Smearing bounds for an electron gas in two bands

Point charges Z fill space on a rigid background of charge density −3/(4πr_s³), with Coulomb forces, in Hartree units. We bound the ground-state energy per particle, ε, at r_s = 0.15, 2, 10 and 60.

Species | Fixed share | Z | Principal masses | Statistics
A | 0.5 | 1 | 1, 1, 20 | Fermi, eight flavours
B | 0.5 | 1 | 8, 8, 160 | Fermi, two flavours

Bounds are rounded outwards (lower ones down, upper ones up) unless marked ≈, and each species' trial energy is rounded up. Gaps come from the printed numbers.

Following Lieb and Narnhofer, smear each charge over a radius R, with a share Q(y) of it within yR. By Newton's theorem that lowers the repulsion, and with the self-energies Z²α/R added the electrostatic energy is positive. Here α = (1 + ∫₀¹Q²/y² dy)/2. The background costs ZβR²/(2r_s³) more, with β = ∫₀¹y² dQ. The best R = r_s∛(Zα/β) bounds the potential energy by −cZ^(5/3)/r_s, where c = (3/2)∛(α²β).

(a) The density ∝ y²(1 + 3y)(1 − y⁵) has Q = (11/18)y⁵ + (55/36)y⁶ − (11/36)y¹⁰ − (5/6)y¹¹, so Q²/y² = (121/324)y⁸ + (605/324)y⁹ + (3025/1296)y¹⁰ − (121/324)y¹³ − (1265/648)y¹⁴ − (275/108)y¹⁵ + (121/1296)y¹⁸ + (55/108)y¹⁹ + (25/36)y²⁰. Then 2α = 1 + 121/2916 + 121/648 + 275/1296 − 121/4536 − 253/1944 − 275/1728 + 121/24624 + 11/432 + 25/756 = 7371199/6205248, and β = 55/126 + 55/48 − 55/216 − 55/78 = 24475/39312. So ∛(α/β) = 0.9844 and c ≤ 0.9051.

(b) The density ∝ y(1 + y²)(1 − y⁴) has Q = (30/23)y⁴ + (20/23)y⁶ − (15/23)y⁸ − (12/23)y¹⁰, so Q²/y² = (900/529)y⁶ + (1200/529)y⁸ − (500/529)y¹⁰ − (1320/529)y¹² − (255/529)y¹⁴ + (360/529)y¹⁶ + (144/529)y¹⁸. Then 2α = 1 + 900/3703 + 400/1587 − 500/5819 − 1320/6877 − 17/529 + 360/8993 + 144/10051 = 635976832/513113601, and β = 20/23 + 15/23 − 12/23 − 10/23 = 13/23. So ∛(α/β) = 1.031 and c ≤ 0.9015.

(c) The density ∝ y²(1 + y)(1 − y³) has Q = (72/47)y⁵ + (60/47)y⁶ − (45/47)y⁸ − (40/47)y⁹, so Q²/y² = (5184/2209)y⁸ + (8640/2209)y⁹ + (3600/2209)y¹⁰ − (6480/2209)y¹¹ − (11160/2209)y¹² − (4800/2209)y¹³ + (2025/2209)y¹⁴ + (3600/2209)y¹⁵ + (1600/2209)y¹⁶. Then 2α = 1 + 576/2209 + 864/2209 + 3600/24299 − 540/2209 − 11160/28717 − 2400/15463 + 135/2209 + 225/2209 + 1600/37553 = 45759933/37590553, and β = 360/329 + 45/47 − 36/47 − 360/517 = 2133/3619. So ∛(α/β) = 1.011 and c ≤ 0.9033.

The uniform ball has α = β = 3/5 and c = 9/10, the best of these. Ideal Fermi seas, with the masses' geometric mean, bound the kinetic energy by (0.5 × 0.10177 + 0.5 × 0.032055)/r_s² ≈ 0.066913/r_s². From above, fermions take the best of a Fermi sea, a polarized one and a polarized determinant of Gaussians on a bcc lattice. The species are either mixed but independent, or apart in neutral domains, and the table has each one's energy per particle.

r_s | 0.15 | 2 | 10 | 60
ε ≥, (a) | −3.061 | −0.4359 | −0.08985 | −0.01507
ε ≥, (b) | −3.037 | −0.4341 | −0.08949 | −0.01501
ε ≥, (c) | −3.049 | −0.4350 | −0.08967 | −0.01504
ε ≥, uniform balls | −3.027 | −0.4333 | −0.08934 | −0.01499
A mixed | 3.244 (sea) | −0.0901 (polarized) | −0.04344 (crystal) | −0.00995 (crystal)
B mixed | −0.606 (sea) | −0.2460 (crystal) | −0.06129 (crystal) | −0.01118 (crystal)
ε ≤, mixed | 1.319 | −0.1680 | −0.05236 | −0.01056
A apart | 5.568 (sea) | −0.0805 (sea) | −0.05059 (crystal) | −0.01226 (crystal)
B apart | −0.297 (sea) | −0.2933 (crystal) | −0.07570 (crystal) | −0.01398 (crystal)
ε ≤, apart | 2.636 | −0.1869 | −0.06314 | −0.01312
best gap/(0.9/r_s) | 72% | 55% | 29% | 12%